Ground-state phase diagram of the hard-core lattice gas on the tetragonal hyperhoneycomb net

The infinite tetragonal hyperhoneycomb net has sites (0,1,−1), (0,0,0), (0,0,2), (1,0,3), repeated with periods (2,0,0), (0,2,0) and (1,1,6), with metric R² = 3x² + 3y² + z². Each site has an occupation n = 0 or 1, and H = Σ V nᵢnⱼ − Σ μ nᵢ, counting each pair once, with couplings labelled by symmetry class. No two particles may form a pair of class 1 or 1′.

class | R² | example | pairs per site
1 | 4 | (0,1,−1) to (0,0,0), Δz = ±1 | 1
1′ | 4 | (0,0,0) to (0,0,2), Δz = ±2 | 1/2
2 | 12 | (0,0,0) to (1,0,3), Δz = ±3 | 2
2′ | 12 | (0,0,0) to (0,2,0), ends share 1 class-1 neighbour | 1

Bound the ground-state energy per site, E₀, for all real V₂, V₂′ and μ.

With spatial averages θ = ⟨n⟩ and P = ⟨nᵢnⱼ⟩, the energy per site is E = −μθ + 2V₂P₂ + V₂′P₂′. An inequality that holds in every state of a small cluster can be averaged over all the cluster's symmetry images. That makes it a linear constraint on these moments in any configuration, periodic or not. Below, a, b, c, … are the values on a cluster's sites, in order, and brackets give the classes of their pairs.

On the pair a (0,0,0), b (0,2,0) [in class 2′], L₁ = ⟨b(1−a)⟩ = θ − P₂′ ≥ 0.
On the equilateral triangle a (0,1,−3), b (0,0,0), c (0,2,0) [ab, ac in class 2; bc in 2′], the integer N = b+c−a has ⟨N⟩ = θ and ⟨N²⟩ = 3θ − 4P₂ + 2P₂′, so N(N−1) ≥ 0 gives L₂ = θ − 2P₂ + P₂′ ≥ 0.
On (0,1,−1), (0,0,0), (0,2,0) [ab, ac excluded; bc in 2′], (a+b+c−1)(a+b+c−2) ≥ 0 gives L₃ = 1 − 3θ + P₂′ ≥ 0.
On (0,1,−1), (0,0,0), (0,0,2) [ab, bc excluded; ac in 2], (a+b+c−1)(a+b+c−2) ≥ 0 gives L₄ = 1 − 3θ + P₂ ≥ 0.
On the centred triangle a (0,−1,−1), b (0,1,−1), c (0,0,0), d (0,0,2) [ac, bc, cd excluded; ad, bd in 2; ab in 2′], N = a+b+c+d has ⟨N⟩ = 4θ and ⟨N²⟩ = 4θ + 4P₂ + 2P₂′, so (N−1)(N−2) ≥ 0 gives L₅ = 1 − 4θ + 2P₂ + P₂′ ≥ 0.

These, with the obvious P₂ ≥ 0 and P₂′ ≥ 0, enclose a polytope with 6 vertices. As E is linear, its least value at a vertex bounds E₀ from below.

vertex | k with Lₖ = 0 | θ | P₂ | P₂′ | E
I | 1, 2, 3, 4 | 1/2 | 1/2 | 1/2 | (2V₂ + V₂′ − μ)/2
II | 1, 2 | 0 | 0 | 0 | 0
III | 5 | 1/4 | 0 | 0 | −μ/4
IV | 2, 3, 5 | 1/3 | 1/6 | 0 | (V₂ − μ)/3
V | 1, 4, 5 | 1/3 | 0 | 1/3 | (V₂′ − μ)/3
VI | 3, 4, 5 | 2/5 | 1/5 | 1/5 | (2V₂ + V₂′ − 2μ)/5

Periodic structures realize these:
I: particles only where z ≡ 0 mod 3 (4-site cell, space group I4₁md).
II: the empty lattice.
III: particles only where 3x − 3y + 2z ≡ 0, 10 mod 12 (8-site cell, space group C222₁).
IV: particles only where 4x + 2y + z ≡ 0, 5, 6, 7 mod 12 (12-site cell, space group Fdd2).
V: particles only where z ≡ 0, 5 mod 9 (12-site cell, space group I4₁/amd).
VI: particles only where 4x + 2y + 5z ≡ 0, 1, 2, 5, 7, 14, 16, 19 mod 20 (20-site cell, space group I4₁/a).

As all 6 are realized, the bound is always exact. A realized vertex is a ground state wherever no adjacent vertex (in brackets) is lower:
I: μ ≥ 2V₂ + V₂′ (II), μ ≥ 4V₂ + 3V₂′ (IV), μ ≥ 6V₂ + V₂′ (V), μ ≥ 6V₂ + 3V₂′ (VI).
II: 2V₂ + V₂′ ≥ μ (I), μ ≤ 0 (III), V₂ ≥ μ (IV), V₂′ ≥ μ (V).
III: μ ≥ 0 (II), 4V₂ ≥ μ (IV), 4V₂′ ≥ μ (V).
IV: 4V₂ + 3V₂′ ≥ μ (I), μ ≥ V₂ (II), μ ≥ 4V₂ (III), V₂ + 3V₂′ ≥ μ (VI).
V: 6V₂ + V₂′ ≥ μ (I), μ ≥ V₂′ (II), μ ≥ 4V₂′ (III), 6V₂ ≥ 2V₂′ + μ (VI).
VI: 6V₂ + 3V₂′ ≥ μ (I), μ ≥ V₂ + 3V₂′ (IV), 2V₂′ + μ ≥ 6V₂ (V).

The last table starts from the box in which each moment has its own range, and admits the Lₖ by cluster size. It counts the region's vertices and those that a structure realizes. The searches whose results were kept took under 0.01 s, with candidate clusters and inequalities already listed.

inequalities | vertices | realized | relative volume
none | 8 | 1 | 80.0
up to 2 sites | 6 | 1 | 40.0
up to 3 sites | 5 | 4 | 1.11
up to 4 sites | 6 | 6 | 1.00